A nuclear rotor with two frozen quasiparticles at spin 31: bounds from sums of squares

A rigid core with rotational constants a_k = 1, 2, 6 carries a fixed angular momentum j = (11/2, 0, 11/2). Its energy is Σ a_k (S_k − j_k)², less the constant 211.75. On the 63 states of S = 31, with [S_x, S_y] = iS_z,
H = S_x² + 2 S_y² + 6 S_z² − 11 S_x − 66 S_z.
Bound the lowest eigenvalue E.

Bounds are rounded outwards (lower ones down, upper ones up). Gaps and percentages come from the printed numbers, unless stated otherwise.

A coherent state along the unit vector n has ⟨S_x²⟩ = 945.5 n_x² + 15.5, so ⟨H⟩ = 945.5 n_x² + 1891 n_y² + 5673 n_z² − 341 n_x − 2046 n_z + 139.5. At n = (√0.9559, 0, 0.21), E ≤ 530.5. At the unrounded minimum the curvatures of ⟨H⟩/S are 72.25 and 303.0, so harmonic fluctuations would lower its 530.42 by (√303.0 − √72.25)²/4, to 510.59 (uncertified). With m the projection on the unrounded best n, the states m = 30 and 29 lie 188 and 370 above m = 31, and |⟨31|H|29⟩| ≈ 82.2. Mixing m ≥ 29 gives E ≤ 512.94, m ≥ 27 gives E ≤ 510.40, m ≥ 23 gives E ≤ 509.95 and m ≥ 15 gives E ≤ 509.94.

Berezin–Lieb. H is an integral over coherent-state projectors, which resolve the identity, of a function found by S_x → 32 n_x and S_x² → 32·32.5 n_x² − 16. So E is at least that function's minimum on the sphere. The function is 1040 n_x² + 2080 n_y² + 6240 n_z² − 352 n_x − 2112 n_z − 144. Adding −863.2 (n² − 1) and completing squares, E ≥ −144 + 863.2 − 176²/176.8 − 1056²/5376.8 ≥ 336.5.

Real squares. Adding −0.82 times the Casimir S_x² + S_y² + S_z² = 992 gives H − 813.44 = 0.18 S_x² + 1.18 S_y² + 5.18 S_z² − 11 S_x − 66 S_z. Completing each square, E ≥ 813.44 − 5.5²/0.18 − 33²/5.18 ≥ 435.1. Equality would need the sharp values S_x ≈ 30.6, S_y = 0 and S_z ≈ 6.37, against ΔS_y ΔS_z ≥ |⟨S_x⟩|/2 ≈ 15.3.

Complex squares are positive too, and bring in the commutators:
A = 0.143 S_x + 0.014 iS_y − 4.2885, A†A = 0.020449 S_x² + 0.000196 S_y² − 1.226511 S_x − 0.002002 S_z + 18.39123225,
B = 5.143 S_z − 2.423 iS_y − 32.993, B†B = 5.870929 S_y² + 26.450449 S_z² − 12.461489 S_x − 339.365998 S_z + 1088.538049.
With −0.857 times the Casimir,
H − 850.144 = 0.143 S_x² + 1.143 S_y² + 5.143 S_z² − 11 S_x − 66 S_z = A†A/0.143 + B†B/5.143 + r S_y² − 4.2885²/0.143 − 32.993²/5.143,
where r = 1.143 − 0.014²/0.143 − 2.423²/5.143 ≈ 9.2×10⁻⁵ > 0. So E ≥ 850.144 − 4.2885²/0.143 − 32.993²/5.143 ≥ 509.879.

Diagonalization gives E ≤ 509.9364, which is about 20.5 below the best coherent state's 530.42. Gaps are shares of that 20.5. The ground state's unrounded moments give ⟨A†A/0.143⟩ ≈ 0.054, ⟨B†B/5.143⟩ ≈ 0.00022 and ⟨r S_y²⟩ ≈ 0.0029. The harmonic estimate is too high by 3.2%. The best sums of squares of polynomials of degree d in the spin give these bounds, beside the (uncertified) moments of their dual solutions. Each row has its own certificate, which isn't printed, so d = 1 can beat the rounded squares above.
d | operators | E ≥ | gap | ⟨S_x²⟩ | ⟨S_y²⟩ | ⟨S_z²⟩ | ⟨S_x⟩ | ⟨S_z⟩ | time
1 | 4 | 509.8883 | 0.23% | 911.67 | 32.05 | 48.28 | 30.19 | 6.42 | 40 ms
2 | 9 | 509.9363 | 0.00049% | 911.73 | 31.98 | 48.29 | 30.18 | 6.42 | 90 ms
exact | – | 509.9363 | – | 911.73 | 31.98 | 48.29 | 30.18 | 6.42 | –

For other spins, with the linear terms multiplied by S/31, the energy, that scale and each method's gap are below. The row S = 31 uses the figures above, and the others unrounded ones.
S | E ≤ | scale | Berezin–Lieb | real squares | d = 1 | d = 2
15/2 | 48.0 | 5.18 | 850% | 344% | 0.22% | ≤0.01%
31/2 | 152.4 | 10.4 | 849% | 359% | 0.36% | ≤0.01%
31 | 510.0 | 20.5 | 846% | 365% | 0.23% | 0.00049%
62 | 1839.7 | 40.7 | 845% | 368% | 0.13% | ≤0.01%